The sixth electron miniband of a nonpolar GaN/AlGaN superlattice with ten layers in 12 nm

At zero in-plane momentum, an electron's envelope u(z) has H = −(d/dz) p (d/dz) + V, with p = (38.1/m) meV nm² for a relative mass m. These model layers repeat without end:

layer | material | d (nm) | V (meV) | m
1 | Al0.25Ga0.75N | 1.5 | 400 | 0.23
2 | GaN | 1.5 | 0 | 0.2
3 | Al0.5Ga0.5N | 1.2 | 850 | 0.26
4 | GaN | 1.5 | 0 | 0.2
5 | Al0.5Ga0.5N | 0.5 | 850 | 0.26
6 | Al0.1Ga0.9N | 1.5 | 160 | 0.21
7 | Al0.25Ga0.75N | 0.8 | 400 | 0.23
8 | GaN | 1.5 | 0 | 0.2
9 | Al0.25Ga0.75N | 0.5 | 400 | 0.23
10 | Al0.1Ga0.9N | 1.5 | 160 | 0.21

Enclose miniband 6 for all Bloch vectors, in meV.

All bounds are rounded outwards (lower ones down, upper ones up). Widths, gaps and percentages come from the printed bounds.

A free (Neumann) cut lets u jump, so it can only lower the levels. A hard (Dirichlet) one forces u = 0, and can only raise them. Neither leaves any dependence on the Bloch vector. Cutting all ten interfaces leaves boxes with levels V + p(jπ/d)², from j = 0 if free and j = 1 if hard. Here p ≈ 165.652, 190.50, 146.538, 190.50, 146.538, 181.4286, 165.652, 190.50, 165.652, 181.4286 and pπ²/d² ≈ 726.63, 835.63, 1004.4, 835.63, 5785.1, 795.83, 2554.6, 835.63, 6539.7, 795.83. Rounded outwards, the free levels start 0, 0, 0, 160, 160, 400, 400 and the hard ones 836, 836, 836, 956, 956, 1127, 1855.

Cutting through the middles of layers 1, 3, 5, 7 and 9 leaves five wells.

between layers | lowest free levels ≥ | lowest hard levels ≤
1 and 3 | 195.1, 651.0 | 278.7, 1085.5, 2281.8
3 and 5 | 206.4, 843.2 | 364.8, 1452.3
5 and 7 | 264.4, 765.3 | 535.0, 1672.6
7 and 9 | 105.3, 620.8 | 396.3, 1598.5
9 and 1 | 241.4, 603.0, 1377.1 | 464.6, 1351.3

Sorted, these put miniband 6 in [603.0, 1085.5] and miniband 7 above 620.8, which doesn't separate them.

Each level is certified by a count. A layer's solution with end values u and w gives ⟨H − E⟩ = a(u² + w²) − 2buw, where q = √(|E − V|/p), a = pq cot qd and b = pq/sin qd (hyperbolic if E < V). Adding these forms gives an exact Schur complement, a cyclic matrix in which neighbouring interfaces couple by −b (the last by +b if u is antiperiodic). So the levels below E number Σ ⌊qd/π⌋, over layers with E > V, plus that matrix's negative pivots (Wittrick–Williams).

By Floquet theory the bottom of miniband 6 is the sixth antiperiodic level. At E = 662.7, with p and q unrounded in the later columns:

layer | E − V | q | qd | a | b
1 | 262.7 | 1.2593 | 1.889 | −68.705 | 219.630
2 | 662.7 | 1.8651 | 2.798 | −992.165 | 1053.867
3 | −187.3 | 1.1306 | 1.357 | 189.204 | 91.386
4 | 662.7 | 1.8651 | 2.798 | −992.165 | 1053.867
5 | −187.3 | 1.1306 | 0.565 | 323.648 | 278.031
6 | 502.7 | 1.6646 | 2.497 | −401.629 | 502.504
7 | 262.7 | 1.2593 | 1.007 | 131.762 | 246.735
8 | 662.7 | 1.8651 | 2.798 | −992.165 | 1053.867
9 | 262.7 | 1.2593 | 0.630 | 286.318 | 354.253
10 | 502.7 | 1.6646 | 2.497 | −401.629 | 502.504

From the interface before layer 1, the diagonal is −470.334, −1060.870, −802.961, −802.961, −668.517, −77.981, −269.867, −860.403, −705.847, −115.311 and the corner entry 502.504. These rounded entries have pivots −470, −958, 356, −826, 675, −192, 1042, −919, 503, 0.11, of the same signs as the exact ones, so the count is 0 + 5 = 5 and the bottom is above 662.7.

The top of miniband 6 is the sixth periodic level. At E = 679:

layer | E − V | q | qd | a | b
1 | 279 | 1.2978 | 1.947 | −84.842 | 231.117
2 | 679 | 1.8879 | 2.832 | −1123.971 | 1180.110
3 | −171 | 1.0802 | 1.296 | 183.903 | 93.607
4 | 679 | 1.8879 | 2.832 | −1123.971 | 1180.110
5 | −171 | 1.0802 | 0.540 | 321.038 | 279.297
6 | 519 | 1.6913 | 2.537 | −444.150 | 539.843
7 | 279 | 1.2978 | 1.038 | 126.703 | 249.541
8 | 679 | 1.8879 | 2.832 | −1123.971 | 1180.110
9 | 279 | 1.2978 | 0.649 | 283.444 | 355.749
10 | 519 | 1.6913 | 2.537 | −444.150 | 539.843

From the interface before layer 1, the diagonal is −528.992, −1208.813, −940.068, −940.068, −802.933, −123.112, −317.447, −997.268, −840.527, −160.706 and the corner entry −539.843. These rounded entries have pivots −529, −1108, 317, −968, 636, −246, 869, −1069, 462, −0.45, of the same signs as the exact ones, so the count is 0 + 6 = 6 and the top is below 679.

Bisecting on the same count gives the levels for each choice of cut:

cut at | bottom ≥ | top ≤ | excess over the last row's width | time
every interface | 400 | 1127 | 4390% | –
every barrier | 603.0 | 1085.5 | 2880% | 1.1 s
middle of layer 1 only | 660 | 774 | 604% | 0.1 s on average
middle of layer 2 only | 440 | 797 | 2105% | –
middle of layer 3 only | 657.4 | 684.0 | 64% | –
middle of layer 4 only | 454 | 801 | 2043% | –
middle of layer 5 only | 656.6 | 684.8 | 74% | –
middle of layer 6 only | 461 | 785 | 1901% | –
middle of layer 7 only | 633.3 | 703.4 | 333% | –
middle of layer 8 only | 450 | 749 | 1747% | –
middle of layer 9 only | 639 | 758 | 635% | –
middle of layer 10 only | 477 | 724 | 1426% | –
no cut | 662.72 | 678.91 | – | 0.1 s

The free cut in layer 7 loses about 29 at the bottom. Adding γu² just after it and subtracting γu² just before it changes nothing in the uncut crystal, but makes the bound 653.81 at γ = 93, 662.69 at γ = 190 and 595.01 at γ = 370 meV nm. These γ are chosen from the uncut crystal's edge state, as about half, once and twice its p(du/dz)/u ≈ 186 there.

With no cut, the bottom is also at most 662.73 and the top at least 678.90, so the width lies in [16.17, 16.19]. Miniband 5 ends in [439.25, 439.26], so the gap below lies in [223.46, 223.48]. Miniband 7 starts in [800.99, 801.00], so the gap above lies in [122.08, 122.10].